Bounds on the magnetization curve of the spin-1/2 Heisenberg antiferromagnet on a bond-depleted diamond lattice, J = (1/4, 1/3, 1/2, 1)

Spins 1/2 sit on an infinite diamond lattice with 1/8 of its bonds removed. Its 3D cell has eight sites (A1 to A4, B1, B2, C1, C2), and B2(0,−1,0) is B2 shifted by (0,−1,0) cells. Each cell's 14 bonds form four symmetry classes:
class 1, J₁ = 1/4: A1–C1, A2–C2, A3–C1, A4–C2 (making three-site paths)
class 2, J₂ = 1/3: A1–B1, A2–B2(0,−1,0), A3–B1(0,0,−1), A4–B2(0,−1,−1) (making three-site paths)
class 3, J₃ = 1/2: A1–A2, A1–A2(1,0,0), A3–A4, A3–A4(1,0,0) (making chains)
class 4, J₄ = 1: B1–B2, B1–B2(1,0,0) (making chains)
H = Σ J Sᵢ·Sⱼ − h Σ Sᶻᵢ counts each bond once, with ħ = 1. Bound the ground-state energy per site e at every h ≥ 0, and the field h* at which all spins become polarized.

Decimal bounds and ranges are rounded outwards (lower ends down, upper ends up). Gaps and the trial energy's size come from the rounded bounds.

Let c₁, c₂, c₃, c₄ be the mean of ⟨S·S⟩ over each class, and m that of ⟨Sᶻ⟩, which by site letter is m = (1/2)m(A) + (1/4)m(B) + (1/4)m(C). Then e = (1/8)c₁ + (1/6)c₂ + (1/4)c₃ + (1/4)c₄ − hm. A piece with total spin T has Tᶻ ≤ T, so any rising line under its levels, plotted against T, is an operator inequality in Tᶻ. Averaged over the piece's symmetry copies, it holds for these means in any state. S₁, S₂, … are a piece's spins as listed, and a sum of spins shares its letter with its quantum number.

The bond A1–C1 has levels −3/4, 1/4 at T = 0, 1, so c₁ ≥ max[−3/4, m(A) + m(C) − 3/4].
The bond A1–B1 likewise gives c₂ ≥ max[−3/4, m(A) + m(B) − 3/4].
The bond A1–A2 likewise gives c₃ ≥ max[−3/4, 2m(A) − 3/4].
The bond B1–B2 likewise gives c₄ ≥ max[−3/4, 2m(B) − 3/4].
(a) On the four-arm star {B1, A1, B2, A3(0,0,1), B2(1,0,0)}, K = S₂+S₃+S₄+S₅ and T = S₁+K give S₁·K = (1/2)T(T+1) − (1/2)K(K+1) − 3/8. Its lowest level for each T is −1, −3/2, 1 at T = 1/2, 3/2, 5/2, and Tᶻ averages to 2m(A) + 3m(B). So
  2c₂ + 2c₄ ≥ max[−3/2, 5m(A) + (15/2)m(B) − 21/4].
(b) On the three-arm star {A1, A2, C1, A2(1,0,0)}, K = S₂+S₃+S₄ and T = S₁+K give S₁·K = (1/2)T(T+1) − (1/2)K(K+1) − 3/8. Its lowest level for each T is −3/4, −5/4, 3/4 at T = 0, 1, 2, and Tᶻ averages to 3m(A) + m(C). So
  c₁ + 2c₃ ≥ max[−5/4, 6m(A) + 2m(C) − 13/4].
(c) On the two-arm star {B1, A1, A3(0,0,1)}, K = S₂+S₃ and T = S₁+K give S₁·K = (1/2)T(T+1) − (1/2)K(K+1) − 3/8. Its lowest level for each T is −1, 1/2 at T = 1/2, 3/2, and Tᶻ averages to 2m(A) + m(B). So
  2c₂ ≥ max[−1, 3m(A) + (3/2)m(B) − 7/4].
(d) The two-arm star {B1, B2, B2(1,0,0)} has the levels of (c), and Tᶻ averages to 3m(B). So
  2c₄ ≥ max[−1, (9/2)m(B) − 7/4].

Minimizing e under these, with c₁ ≤ 1/4, c₂ ≤ 1/4, c₃ ≤ 1/4, c₄ ≤ 1/4, |m(A)| ≤ 1/2, |m(B)| ≤ 1/2 and |m(C)| ≤ 1/2, gives a broken line:
h | optimal c₁, c₂, c₃, c₄ | optimal m(A), m(B), m(C) | e ≥
0 to 2/3 | −3/20, −1/4, −11/20, −1/2 | 1/10, 1/8, 1/2 | −31/96 − (33/160)h
2/3 to 41/30 | −3/20, −13/30, −11/20, −19/60 | 1/10, 13/60, 1/2 | −443/1440 − (11/48)h
41/30 to 47/32 | 1/14, −2/7, −3/28, −13/28 | 9/28, 1/7, 1/2 | −61/336 − (9/28)h
47/32 to 7/4 | 5/48, −1/4, −1/24, −1/2 | 17/48, 1/8, 1/2 | −21/128 − (1/3)h
7/4 to 5/2 | 1/4, −1/32, 1/4, −1/2 | 1/2, 1/8, 1/2 | −7/192 − (13/32)h
above 5/2 | 1/4, 1/4, 1/4, 1/4 | 1/2, 1/2, 1/2 | 19/96 − (1/2)h
As e is concave in h, and its slope is at least −1/2, only the corners need proof, each by a positive combination of the inequalities. For example:
  h = 0: e = (1/6)(c₂ + c₄) + (1/8)(c₁ + 2c₃) + (1/12)c₄ ≥ −1/8 − 5/32 − 1/24 = −31/96
  h = 47/32: e = (31/128)(−m(C)) + (1/8)(c₁ − m(A) − m(C)) + (1/4)(c₃ − 2m(A)) + (5/32)(c₄ − 2m(B)) + (3/32)(c₂ + c₄) + (7/384)(4c₂ − 6m(A) − 3m(B)) ≥ −31/256 − 3/32 − 3/16 − 15/128 − 9/128 − 49/768 = −251/384
  h = 5/2: e = (3/8)(−m(A)) + (1/2)(−m(C)) + (1/8)(c₁ − m(A) − m(C)) + (1/4)(c₃ − 2m(A)) + (1/4)(c₄ − 2m(B)) + (1/24)(4c₂ − 6m(A) − 3m(B)) ≥ −3/16 − 1/4 − 3/32 − 3/16 − 3/16 − 7/48 = −101/96

Trial states give upper bounds. In the cone state the spins have azimuth 0° at A1, 180° at A2, 0° at A3, 180° at A4, 180° at B1, 0° at B2, 180° at C1, 0° at C2 in every cell, and one polar angle θ. So e ≤ −(19/96) sin²θ + (19/96) cos²θ − (1/2)h cos θ, which is least at cos θ = (12/19)h, up to 1.
State 1 has A1, A3, B2 and C2 down and the rest up: c₁ = −1/4, c₂ = −1/4, c₃ = −1/4, c₄ = −1/4 and m = 0, so e ≤ −19/96.
State 2 has all spins up: c₁ = 1/4, c₂ = 1/4, c₃ = 1/4, c₄ = 1/4 and m = 1/2, so e ≤ 19/96 − (1/2)h.

The pieces are added one at a time below. Gaps are relative to 0.197, the size of the trial energy at h = 0. The last column is what the inequalities allow once e is at most the trial energy, before that is rounded.
h | e ≥ from bonds | with (a) | with (b) | with (c) | with (d) | e ≤ | gap | m over its saturated value
0 | −0.594 | −0.469 | −0.344 | −0.344 | −0.323 | −0.197 (state 1) | 64% | ≤ 0.62
0.5 | −0.594 | −0.469 | −0.432 | −0.432 | −0.427 | −0.237 (cone) | 96% | ≤ 0.82
1 | −0.657 | −0.553 | −0.537 | −0.537 | −0.537 | −0.355 (cone) | 92% | 0.06 to 0.93
1.5 | −0.719 | −0.674 | −0.674 | −0.666 | −0.665 | −0.553 (cone) | 57% | 0.30 to 1.00
2 | −0.886 | −0.872 | −0.872 | −0.859 | −0.849 | −0.802 (state 2) | 24% | 0.57 to 1.00

Above h = 5/2 the lower bound equals the polarized state's energy, so h* ≤ 5/2. The cone is lower than that state up to h = 19/12. Small tilts εu, with u = 1, −1, 1, −1, −6, 6, 0, 0 on A1, A2, A3, A4, B1, B2, C1, C2, do better. As Σ(uᵢ − uⱼ)² is 4, 196, 16 and 288 by class, they change a cell's energy by ε²/2 times hΣSᵢuᵢ² − ΣJSᵢSⱼ(uᵢ − uⱼ)² = 38h − 1087/12, which is negative for h < 1087/456. So 2.383 ≤ h* ≤ 2.500.